Moments of a positive wave function for a sextic potential in three dimensions

(a) A particle in three dimensions has H = −∇² + V with V = 4r⁶ + 8r⁴ + 10r² (ħ²/2m = 1). E₀ is its lowest energy. Enclose E₀ by the method of Handy and Bessis, with no trial state.
(b) E₀ is its lowest energy with angular momentum ℓ = 1. The rest is as in (a).
(c) E₀ is its lowest energy with angular momentum ℓ = 2. The rest is as in (a).

Bounds are rounded outwards (lower ones down, upper ones up). Gaps and percentages come from the rounded numbers as printed.

(a) The ground state has no node, so work among radial states. Here ∇²ψ = ψ″ + 2ψ′/r, with weight r².

The lowest eigenfunction ψ is positive, so μₙ = (r²ⁿ e^(−r⁴/2 − r²), ψ) are moments of a positive measure; set μ₀ = 1. Moving H onto the test function gives Eμₙ = (H(r²ⁿ e^(−r⁴/2 − r²)), ψ), which fixes each next moment.

Eμ₀ = 6μ₀ + 16μ₁ gives μ₁ = (E − 6)/16. Now μ₁ ≥ 0, that is E ≥ 6.

Eμ₁ = −6μ₀ + 14μ₁ + 24μ₂ gives μ₂ = (E² − 20E + 180)/384. By Cauchy–Schwarz, μ₀μ₂ − μ₁² ≥ 0, that is −E² − 4E + 252 ≥ 0. Its real zeros are near −18.0 and 14.000. It is negative for E ≥ 14.1, so E₀ < 14.1.

Eμ₂ = −20μ₁ + 22μ₂ + 32μ₃ gives μ₃ = (E³ − 42E² + 1100E − 6840)/12288. By Cauchy–Schwarz, μ₁μ₃ − μ₂² ≥ 0, that is −E⁴ + 16E³ + 1016E² − 11520E − 6480 ≥ 0. Its real zeros are near −30.1, −0.537, 11.3120 and 35.4. It is negative on [6, 11.31], so E₀ > 11.31.

So 11.31 ≤ E₀ ≤ 14.10, a gap of 23% of the zero-point energy. Numerically (uncertified) E₀ ≈ 12.025. On the same scale the lower bounds 6.00 and 11.31 miss it by 50% and 5.9%, and the upper by 17%.

(b) Writing ψ = rYf(r), with Y a spherical harmonic, makes f a radial function in 5 dimensions, with ∇²f = f″ + 4f′/r and weight r⁴.

The lowest eigenfunction f is positive, so μₙ = (r²ⁿ e^(−r⁴/2 − r²), f) are moments of a positive measure; set μ₀ = 1. Moving H onto the test function gives Eμₙ = (H(r²ⁿ e^(−r⁴/2 − r²)), f), which fixes each next moment.

Eμ₀ = 10μ₀ + 20μ₁ gives μ₁ = (E − 10)/20. Now μ₁ ≥ 0, that is E ≥ 10.

Eμ₁ = −10μ₀ + 18μ₁ + 28μ₂ gives μ₂ = (E² − 28E + 380)/560. By Cauchy–Schwarz, μ₀μ₂ − μ₁² ≥ 0, that is 600 − E² ≥ 0. Its real zeros are near −24.5 and 24.495. It is negative for E ≥ 24.5, so E₀ < 24.5.

Eμ₂ = −28μ₁ + 26μ₂ + 36μ₃ gives μ₃ = (E³ − 54E² + 1892E − 17720)/20160. By Cauchy–Schwarz, μ₁μ₃ − μ₂² ≥ 0, that is −E⁴ + 28E³ + 1564E² − 32480E − 29600 ≥ 0. Its real zeros are near −37.1, −0.875, 19.669 and 46.3. It is negative on [10, 19.6], so E₀ > 19.6.

So 19.6 ≤ E₀ ≤ 24.5, a gap of 23% of the height above the bottom of the well. Numerically (uncertified) E₀ ≈ 21.38. On the same scale the lower bounds 10.0 and 19.6 miss it by 53% and 8.3%, and the upper by 15%.

(c) Writing ψ = r²Yf(r), with Y a spherical harmonic, makes f a radial function in 7 dimensions, with ∇²f = f″ + 6f′/r and weight r⁶.

Eμ₀ = 14μ₀ + 24μ₁ gives μ₁ = (E − 14)/24. Now μ₁ ≥ 0, that is E ≥ 14.

Eμ₁ = −14μ₀ + 22μ₁ + 32μ₂ gives μ₂ = (E² − 36E + 644)/768. By Cauchy–Schwarz, μ₀μ₂ − μ₁² ≥ 0, that is −E² + 4E + 1148 ≥ 0. Its real zeros are near −31.9 and 35.941. It is negative for E ≥ 36, so E₀ < 36.

Eμ₂ = −36μ₁ + 30μ₂ + 40μ₃ gives μ₃ = (E³ − 66E² + 2876E − 35448)/30720. By Cauchy–Schwarz, μ₁μ₃ − μ₂² ≥ 0, that is −E⁴ + 40E³ + 2280E² − 71008E − 88592 ≥ 0. Its real zeros are near −44.9, −1.20, 28.409 and 57.7. It is negative on [14, 28.4], so E₀ > 28.4.

So 28.4 ≤ E₀ ≤ 36.0, a gap of 24% of the height above the bottom of the well. Numerically (uncertified) E₀ ≈ 31.64. On the same scale the lower bounds 14.0 and 28.4 miss it by 56% and 10%, and the upper by 14%.